Necessary and sufficient conditions for the well e^(−r³) to bind

In the continuum in three dimensions, H = −∇² − g v(r) (ħ = 1, mass ½), with v(r) = e^(−r³). For angular momenta ℓ = 0, 1, 2, 3, 6, 7 and 8, bound the coupling at which the first bound state appears.

Bounds and their coefficients are rounded outwards (lower bounds down, sufficient couplings up). The table of lower bounds and the errors come from the printed numbers.

With t = ln r and λ = ℓ + ½, a sector binds exactly when some w(t), which stands for √r times the radial function, has ∫(w′² + λ²w²) dt < g∫q w² dt, where q = r²v. Hölder's inequality and the sharp Sobolev inequality on the line then require g^p I(p) ≥ C(2λ)^(2p−1), with I(p) = ∫q^p dt and C = p^p Γ(p)²/((p − 1)^(p−1) Γ(2p)) (Glaser–Martin–Grosse–Thirring). p = 1 is Bargmann's condition.

I(1) = ∫ r e^(−r³) dr ≈ 0.451373, so g ≥ 4.4309λ
I(5/4) = ∫ r^(3/2) e^(−5r³/4) dr ≈ 0.312415, so g ≥ 6.5399λ^(6/5)
I(3/2) = ∫ r²e^(−3r³/2) dr = 2/9 ≈ 0.222222, so g ≥ 6.9607λ^(4/3)
I(2) = ∫ r³e^(−2r³) dr ≈ 0.118126, so g ≥ 6.7193λ^(3/2)
I(3) = ∫ r⁵e^(−3r³) dr = 1/27 ≈ 0.0370370, so g ≥ 5.7929λ^(5/3)
I(4) = ∫ r⁷e^(−4r³) dr ≈ 0.0124394, so g ≥ 5.1379λ^(7/4)
I(6) = ∫ r¹¹e^(−6r³) dr = 1/648 ≈ 0.00154321, so g ≥ 4.3889λ^(11/6)
p → ∞ is Hardy's bound. q peaks at r ≈ 0.874, where dq/dr = (2r − 3r⁴)e^(−r³) vanishes, and q ≤ 0.39182 gives g ≥ 2.5521λ².

The resulting lower bounds on g are:
ℓ | p = 1 | 5/4 | 3/2 | 2 | 3 | 4 | 6 | ∞
0 | 2.21 | 2.846 | 2.76 | 2.37 | 1.82 | 1.52 | 1.23 | 0.638
1 | 6.64 | 10.6 | 11.95 | 12.34 | 11.3 | 10.4 | 9.22 | 5.74
2 | 11.0 | 19.6 | 23.6 | 26.56 | 26.67 | 25.5 | 23.5 | 15.9
3 | 15.5 | 29.4 | 36.9 | 43.9 | 46.73 | 46.0 | 43.6 | 31.2
6 | 28.8 | 61.8 | 84.4 | 111 | 131.1 | 135.9 | 135.7 | 107
7 | 33.2 | 73.3 | 102 | 138 | 166 | 174.6 | 176.45 | 143
8 | 37.6 | 85.2 | 120 | 166 | 205 | 217.4 | 221.96 | 184

As v never rises, the s wave also needs √g ∫√v dr ≥ π/2 (Calogero–Cohn), and ∫√v dr ≈ 1.12508 gives g ≥ 1.94. Martin's s-wave condition is g² ∫v dr ∫r²v dr ≥ 1. Here ∫v dr ≈ 0.892980 and ∫r²v dr = 1/3 ≈ 0.333333, so g ≥ 1.83.

Any trial w gives a sufficient coupling, the left side's integral over the right's. Calogero's has a kink at r = R, and the Sobolev optimizers are smooth.
ℓ = 0: √min(r/R, R/r) with R = 0.77 gives 1/0.31307, or 3.20. √sech(ln(r/0.7)) gives (3π/8)/0.401565, or 2.934.
ℓ = 1: min(r/R, R/r)^(3/2) with R = 0.81 gives 3/0.18915, or 15.9. sech(3 ln(r/0.76)/2) gives 4/0.317597, or 12.595.
ℓ = 2: min(r/R, R/r)^(5/2) with R = 0.83 gives 5/0.13294, or 37.7. sech(5 ln(r/0.8)/2) gives (20/3)/0.241669, or 27.59.
ℓ = 3: min(r/R, R/r)^(7/2) with R = 0.85 gives 7/0.10147, or 69.0. sech²(7 ln(r/0.8)/4) gives (56/5)/0.237354, or 47.19.
ℓ = 6: min(r/R, R/r)^(13/2) with R = 0.86 gives 13/0.058314, or 223. sech³(13 ln(r/0.83)/6) gives (832/35)/0.172805, or 137.57.
ℓ = 7: min(r/R, R/r)^(15/2) with R = 0.86 gives 15/0.050932, or 295. sech⁵(3 ln(r/0.83)/2) gives (2560/77)/0.187027, or 177.77.
ℓ = 8: min(r/R, R/r)^(17/2) with R = 0.86 gives 17/0.045179, or 377. sech⁵(17 ln(r/0.84)/10) gives (8704/231)/0.169164, or 222.75.

A validated node count gives the true thresholds, and relative errors are measured from the middle of its interval. The table has them for the better upper bound and for the best finite p above. Its last columns share out the latter's loss, unless that is negligible, between the two inequalities, in the true state (uncertified).
ℓ | between | upper bound's error | p | its error | Hölder's share | Sobolev's
0 | 2.8851 and 2.8852 | 1.7% | 5/4 | 1.4% | 82% | 18%
1 | 12.5339 and 12.5340 | 0.49% | 2 | 1.5% | 78% | 22%
2 | 27.267 and 27.268 | 1.2% | 3 | 2.2% | 66% | 34%
3 | 47.077 and 47.078 | 0.24% | 3 | 0.74% | 77% | 23%
6 | 137.030 and 137.031 | 0.39% | 4 | 0.82% | 66% | 34%
7 | 177.204 and 177.205 | 0.32% | 6 | 0.43% | 62% | 38%
8 | 222.479 and 222.480 | 0.12% | 6 | 0.23% | 70% | 30%